A lower bound worked in full for H₃SiPH, (3e, 3o)

The model geometry is Cs, with these bond lengths in Å: Si–P 2.26; Si–H1, Si–H3 1.49; Si–H2 1.49; P–H4 1.43. Angles: H2–Si–P 109°, H1–Si–P 111°, H4–P–Si 92°. Dihedrals: H1–Si–P–H4 60°, H2–Si–P–H4 180°. H is the Coulomb Hamiltonian of 3 electrons in the 3 natural orbitals of a ²A″ CASSCF/def2-SVP solution, with 15 inner orbitals (12 a′, 3 a″) kept full.

Orbitals (Cs labels; main atomic weights):
1 (a′): σ(Si–H2); H2 1s 55%, Si 3p 34%
2 (a″): P 3p
3 (a′): σ*(Si–H2); H2 1s 42%, Si 3p 32%

With E_pq = Σ_σ a†_pσ a_qσ, and leaving out the constant energy of the nuclei and inner orbitals, H = Σ h_pq E_pq + ½ Σ (pq|rs)(E_pq E_rs − δ_qr E_ps). The integrals below, rounded to whole millihartrees (mEh), define this finite model, whose lower bounds say nothing about the continuum. Those not related to them by permutation symmetry are zero.
h₁₁ = −1281, h₂₂ = −732, h₃₃ = −589, h₁₃ = 75
(11|11) = 573, (22|22) = 407, (33|33) = 580, (11|22) = 182, (11|33) = 555, (22|33) = 189
(12|12) = 1, (13|13) = 139, (23|23) = 1
(11|13) = −96, (12|23) = 1, (13|22) = 19, (13|33) = −112

Enclose its lowest doublet energy E by a trial state and a certificate short enough to check.

Energy bounds are rounded outwards (lower ones down, upper ones up), and floors on eigenvalues and the certificate's constant are rounded down. Gaps come from the printed energies.

The determinant Φ with occupations |210⟩ has E₀ = 2h₁₁ + h₂₂ + (11|11) + 2(11|22) − (12|12) = −2358. These orthogonal functions have its spin:
E₃₁²Φ/2, with coupling to Φ (13|13) = 139, lies −2h₁₁ + 2h₃₃ − (11|11) + (33|33) − 2(11|22) + 2(22|33) + (12|12) − (23|23) = 1405 above it
On Φ and these, H − E₀ has the lower triangle [0; 139, 1405]. The coefficients 1, −0.1 give E ≤ −2358 − 13.75/1.01 ≤ −2371.61. Full CI, which is numerically exact, gives E ≤ −2371.623, so the correlation energy E₀ − E is 13.623 mEh.

On 3 electrons, H is a sum over pairs of K = (h + h′)/2 + v, where h and h′ act on the pair's two electrons and v is their repulsion. A doublet has on average 1.5 singlet and 1.5 triplet pairs. Each costs at least K's lowest eigenvalue for its spin (the D condition). The normalized pair 11 has 2×(−1281)/2 + 573 = −708.0, and 12 has (−1281 − 732)/2 + 182 ± 1. Here are K's blocks, as rounded lower triangles, each with a floor on its eigenvalues that was proved by exact elimination.
Singlet 11, 13, 22, 33: [−708.0; −82.7, −241.0; 1.0, 1.4, −325.0; 139.0, −105.4, 1.0, −9.0] ≥ −742.5
Singlet 12, 23: [−823.5; 57.5, −470.5] ≥ −832.7
Triplet 12, 23: [−825.5; −55.5, −472.5] ≥ −834.1
Triplet 13: −519.0
So E ≥ −1.5×832.7 − 1.5×834.1 = −2500.2, a gap of 944% of the correlation energy.

Holes give the Q condition. The full shell has the Fock elements F₁₁ = −1281 + 573 + 2×182 − 1 + 2×555 − 139 = 626, F₂₂ = −732 + 407 + 2×182 − 1 + 2×189 − 1 = 415, F₃₃ = −589 + 580 + 2×555 − 139 + 2×189 − 1 = 1339 and F₁₃ = −96, and the energy tr(h + F) = −222. Its 3 holes have −F for h and the same repulsion, and form 1.5 singlet and 1.5 triplet pairs.
Singlet 11, 13, 22, 33: [−53.0; −67.9, −288.5; 1.0, 1.4, −8.0; 139.0, −90.5, 1.0, −759.0] ≥ −797.1
Singlet 12, 23: [−337.5; 68.0, −687.0] ≥ −699.8
Triplet 12, 23: [−339.5; −66.0, −689.0] ≥ −701.1
Triplet 13: −566.5
So E ≥ −222 − 1.5×797.1 − 1.5×701.1 = −2469.3, a gap of 717%.

Subtracting squares first does better. Let γ_pq = ⟨E_pq⟩ and Γ_pq,rs = Σ_στ ⟨a†_pσ a†_qτ a_sτ a_rσ⟩ = Γ_qp,sr = Γ_rs,pq in a real state, so that ⟨H⟩ = Σ h_pq γ_pq + ½ Σ (pr|qs) Γ_pq,rs. ‖B‖² is ⟨B†B⟩ summed over any spin components, P†_pq = a†_p↑a†_q↓ + a†_q↑a†_p↓ (one term if p = q), and σ_pq = a†_p σ a_q with Pauli's matrices.
s₁ = ‖P†₁₁ − 0.39P†₁₃ + 0.1P†₃₃‖² = 1.3142 − 1.1521γ₁₁ − 0.1621γ₃₃ + 0.858γ₁₃ + 0.5Γ₁₁,₁₁ + 0.1521Γ₁₃,₁₃ + 0.1521Γ₁₃,₃₁ + 0.005Γ₃₃,₃₃ − 0.78Γ₁₁,₁₃ + 0.1Γ₁₁,₃₃ − 0.078Γ₁₃,₃₃
s₂ = ‖σ₁₃ − 0.1σ₃₁‖² = 0.03γ₁₁ + 3γ₃₃ − 2.02Γ₁₃,₁₃ − 1.01Γ₁₃,₃₁ + 0.6Γ₁₁,₃₃
s₃ = ‖P†₁₃ + 0.39P†₁₁ + 0.04P†₃₃‖² = 2.1537 − 1.1521γ₁₁ − 1.0016γ₃₃ − 0.86γ₁₃ + 0.07605Γ₁₁,₁₁ + Γ₁₃,₁₃ + Γ₁₃,₃₁ + 0.0008Γ₃₃,₃₃ + 0.78Γ₁₁,₁₃ + 0.0156Γ₁₁,₃₃ + 0.08Γ₁₃,₃₃

In ⟨H⟩ − 321s₁ − 121.8s₂ − 59.8s₃, these coefficients change:
constant: −1.3142×321 − 2.1537×59.8 ≥ −550.65
γ₁₁: −1281 + 1.1521×321 − 0.03×121.8 + 1.1521×59.8 ≈ −845.93
γ₃₃: −589 + 0.1621×321 − 3×121.8 + 1.0016×59.8 ≈ −842.47
γ₁₃: 150 − 0.858×321 + 0.86×59.8 = −73.99
Γ₁₁,₁₁: 286.5 − 0.5×321 − 0.07605×59.8 ≈ 121.45
Γ₁₃,₁₃: 555 − 0.1521×321 + 2.02×121.8 − 59.8 ≈ 692.41
Γ₁₃,₃₁: 139 − 0.1521×321 + 1.01×121.8 − 59.8 ≈ 153.39
Γ₃₃,₃₃: 290 − 0.005×321 − 0.0008×59.8 ≈ 288.35
Γ₁₁,₁₃: −192 + 0.78×321 − 0.78×59.8 ≈ 11.74
Γ₁₁,₃₃: 139 − 0.1×321 − 0.6×121.8 − 0.0156×59.8 ≈ 32.89
Γ₁₃,₃₃: −224 + 0.078×321 − 0.08×59.8 ≈ −203.75
Sharing each, unrounded, among its equal moments gives new integrals, and a new K.
Singlet 11, 13, 22, 33: [−603.03; −17.86, 1.60; 1.00, 1.41, −325.00; 32.89, −170.23, 1.00, −265.78] ≥ −606.22
Singlet 12, 23: [−605.97; 1.50, −597.24] ≥ −606.23
Triplet 12, 23: [−607.97; 0.50, −599.24] ≥ −608.00
Triplet 13: at least −305.19
So E ≥ −550.65 − 1.5×606.23 − 1.5×608.00 ≥ −2372.00, a gap of 2.8%, and with the short trial state −2372.00 ≤ E ≤ −2371.61.

What each square buys, with the weights optimized afresh each time:
square | E ≥ with those up to it | E ≥ with all but it
s₁ | −2379.5 | −2500.0
s₂ | −2372.0 | −2373.6
s₃ | −2372.0 | −2372.0

A semidefinite program over all squares of aa, a†a† and a†a (DQG) certifies −2371.625 (within 0.002 mEh).